Order of two Bloch levels at Γ in an orthorhombic lattice with space group Pna2₁

A particle in the infinite continuum has H = −∇² + V, with

V = 1.5 C₁ + C₂ − C₃ − C₄
C₁ = sin y sin z
C₂ = sin y cos z
C₃ = cos x cos y
C₄ = sin 2x sin z

The coordinates are the phases bᵢ·r of the cell's reciprocal basis, so ∇² = ∂x² + 1.5∂y² + 0.5∂z², with energies in units of ħ²b₁²/2m. Reciprocal vectors G = (h, j, l) have integer entries, and |G|² = h² + 1.5j² + 0.5l².

At Bloch vector k = (0, 0, 0), sector A is even under (x, y, z) → (−x + π, y + π, z + π), and odd under (−x, −y, z + π). Sector B is odd under (−x + π, y + π, z + π) and (x + π, −y + π, z). Bound their lowest levels, E_A and E_B, and Δ = E_B − E_A.

Bounds and percentage ranges are rounded outwards (lower limits down, upper ones up). Percentages and bounds on Δ come from the printed numbers.

Term by term V ≥ −(1.5×1 + 1×1 + 1×1 + 1×1) = −4.5, and subdividing the cell proves V ≥ v = −2.84.

Sector A has symmetrized waves of kinetic energy 1, 1.5, 1.5, …, of which 16 are needed.

function | kinetic energy t | mean square
f₁ = sin x | 1 | 1/2
f₂ = cos x sin z | 1.5 | 1/4
f₃ = cos x sin y | 2.5 | 1/4
f₄ = sin x sin y cos z | 3 | 1/8
f₅ = sin x sin y sin z | 3 | 1/8
f₆ = sin x sin 2z | 3 | 1/4
f₇ = sin x cos 2z | 3 | 1/4
f₈ = cos x sin y cos 2z | 4.5 | 1/8
f₉ = sin 2x cos y | 5.5 | 1/4
f₁₀ = sin x cos 2y | 7 | 1/4
f₁₁ = sin x cos 2y sin 2z | 9 | 1/8
f₁₂ = sin x cos 2y cos 2z | 9 | 1/8
f₁₃ = cos 3x sin z | 9.5 | 1/4
f₁₄ = cos 3x sin y | 10.5 | 1/4
f₁₅ = sin 2x sin 2y sin z | 10.5 | 1/8
f₁₆ = cos 3x sin y cos 2z | 12.5 | 1/8

C₁f₁ = f₅
C₂f₁ = f₄
C₃f₁ = (1/2) f₉
C₄f₁ = (1/2) f₂ − (1/2) f₁₃
Vf₁ = −0.5 f₂ + f₄ + 1.5 f₅ − 0.5 f₉ + 0.5 f₁₃
C₁f₅ = (1/4) f₁ − (1/4) f₇ − (1/4) f₁₀ + (1/4) f₁₂
C₂f₅ = (1/4) f₆ − (1/4) f₁₁
C₃f₅ = (1/4) f₁₅
C₄f₅ = (1/4) f₃ − (1/4) f₈ − (1/4) f₁₄ + (1/4) f₁₆
Vf₅ = 0.375 f₁ − 0.25 f₃ + 0.25 f₆ − 0.375 f₇ + 0.25 f₈ − 0.375 f₁₀ − 0.25 f₁₁ + 0.375 f₁₂ + 0.25 f₁₄ − 0.25 f₁₅ − 0.25 f₁₆

So f₁ has energy θ = 1, and squared couplings (after normalization) w₂ = 0.5²/2 = 0.125, w₄ = 1²/4 = 0.25, w₅ = 1.5²/4 = 0.5625, w₉ = 0.5²/2 = 0.125 and w₁₃ = 0.5²/2 = 0.125. Orthogonal to f₁ and f₅, H ≥ t + v ≥ 1.5 − 2.84 = −1.34. So E = −1.41 is a lower bound if the Schur complement of H − E on f₁ and f₅ is nonnegative. Each other function lowers that by at most the product of its couplings over t + v − E, which leaves 1/2 × [[a, b], [b, c]], with
a = 2.41 − 0.125/0.07 − 0.25/1.57 − 0.125/4.07 − 0.125/8.07 ≥ 0.418
c = 1.1025 − 0.03125/1.07 − 0.1015625/1.57 − 0.015625/3.07 − 0.0703125/5.57 − (13/256)/7.57 − 0.046875/9.07 − 0.015625/11.07 ≥ 0.977
b = 0.375
As a > 0 and ac ≥ b², E_A ≥ −1.41. From above, f₁ + u f₅ has energy (1 + 0.75 u + 0.75 u²)/(1 + 0.25 u²), and u = −0.67 gives E_A ≤ 0.76.

Sector B starts at t = 1, 1.5, 1.5, …, of which eleven are needed.

function | t | mean square
g₁ = cos x | 1 | 1/2
g₂ = sin x sin z | 1.5 | 1/4
g₃ = cos y | 1.5 | 1/2
g₄ = cos x sin y sin z | 3 | 1/8
g₅ = cos x sin y cos z | 3 | 1/8
g₆ = cos 2x cos y | 5.5 | 1/4
g₇ = sin 2x cos y sin z | 6 | 1/8
g₈ = sin 2y sin z | 6.5 | 1/4
g₉ = sin 2y cos z | 6.5 | 1/4
g₁₀ = cos x cos 2y | 7 | 1/4
g₁₁ = sin 3x sin z | 9.5 | 1/4

C₁g₁ = g₄
C₂g₁ = g₅
C₃g₁ = (1/2) g₃ + (1/2) g₆
C₄g₁ = (1/2) g₂ + (1/2) g₁₁
Vg₁ = −0.5 g₂ − 0.5 g₃ + 1.5 g₄ + g₅ − 0.5 g₆ − 0.5 g₁₁
C₁g₃ = (1/2) g₈
C₂g₃ = (1/2) g₉
C₃g₃ = (1/2) g₁ + (1/2) g₁₀
C₄g₃ = g₇
Vg₃ = −0.5 g₁ − g₇ + 0.75 g₈ + 0.5 g₉ − 0.5 g₁₀

Here θ = 1, and w₂ = 0.5²/2 = 0.125, w₃ = 0.5² = 0.25, w₄ = 1.5²/4 = 0.5625, w₅ = 1²/4 = 0.25, w₆ = 0.5²/2 = 0.125 and w₁₁ = 0.5²/2 = 0.125. Keeping g₁ and g₃, with E = −1.42 below 1.5 − 2.84:
a = 2.42 − 0.125/0.08 − 0.8125/1.58 − 0.125/4.08 − 0.125/8.08 ≥ 0.297
c = 2.92 − 0.25/4.58 − 0.40625/5.08 − 0.125/5.58 ≥ 2.763
b = −0.5
As a > 0 and ac ≥ b², E_B ≥ −1.42. From above, g₁ + u g₃ has energy (1 − u + 1.5 u²)/(1 + u²), and u = 0.62 gives E_B ≤ 0.70.

So far −2.18 ≤ Δ ≤ 2.11, which leaves the order open. Now let P project on a sector's n functions of least kinetic energy, listed above or not. Ritz's upper bound ignores the rest. Schur's lower bound keeps the couplings to them, but lowers V to −2.84 among them. Aronszajn's lowers W = V + 2.84 ≥ 0 to WP(PWP)⁻¹PW, and also bounds the second level, which Temple's inequality needs.

sector | n | Ritz (upper) | Schur | Aronszajn | Temple | (upper − best lower)/splitting | time
A | 1 | 1.00 | −1.41 | −1.35 | no bound | 2854% | 4 ms
A | 3 | 0.82 | −1.07 | −0.87 | no bound | 2052% | 4 ms
A | 10 | 0.39 | 0.14 | 0.18 | −1.49 | 255% | 5 ms
A | 23 | 0.302 | 0.258 | 0.262 | −0.168 | 49% | 6 ms
A | 52 | 0.2718 | 0.2700 | 0.2701 | 0.2414 | 2.1% | 11 ms
A | 116 | 0.270417 | 0.270383 | 0.270384 | 0.269221 | 0.040% | 30 ms
A | 256 | 0.27038718 | 0.27038711 | 0.27038710 | 0.27038315 | 8.5×10⁻⁵% | 0.1 s
B | 1 | 1.00 | −1.53 | −1.37 | no bound | 2878% | 4 ms
B | 4 | 0.59 | −0.78 | −0.50 | no bound | 1324% | 4 ms
B | 9 | 0.29 | 0.08 | 0.12 | −1.29 | 206% | 4 ms
B | 20 | 0.215 | 0.178 | 0.181 | −0.106 | 41% | 5 ms
B | 46 | 0.1919 | 0.1870 | 0.1873 | 0.1335 | 5.6% | 10 ms
B | 103 | 0.188092 | 0.188036 | 0.188037 | 0.186641 | 0.067% | 25 ms
B | 236 | 0.18804256 | 0.18804247 | 0.18804247 | 0.18803869 | 0.00011% | 0.1 s

Hence −0.08234471 ≤ Δ ≤ −0.08234455, and B is lower. Among all the levels at this k (uncertified), E_A is band 5 and E_B is band 3.

First-order perturbation theory gives Δ = 0, missing the splitting. Second order gives 1 − 0.125/0.5 − 0.8125/2 − 0.125/4.5 − 0.125/8.5 ≈ 0.30126634 for A, which is provably too high, by 37% to 38% of |Δ|. For B it gives 1 − 0.375/0.5 − 0.8125/2 − 0.125/4.5 − 0.125/8.5 ≈ −0.19873366, which is provably too low, by about 470% of |Δ|.

Against E_A ≈ 0.270, at n = 10 the Ritz value, 0.385, is 0.115 too high and the Schur bound, 0.143, is 0.127 too low. The omitted part of the state has mean kinetic energy 5.7 and mean potential −0.6 (uncertified), where the bound assumes −2.84. Giving every omitted function the least of their kinetic energies, 4.5, makes the Schur bound −0.010, which multiplies its error by 2.2. Using the floor −4.5 instead makes the Schur bound −0.406, which multiplies its error by 5.3.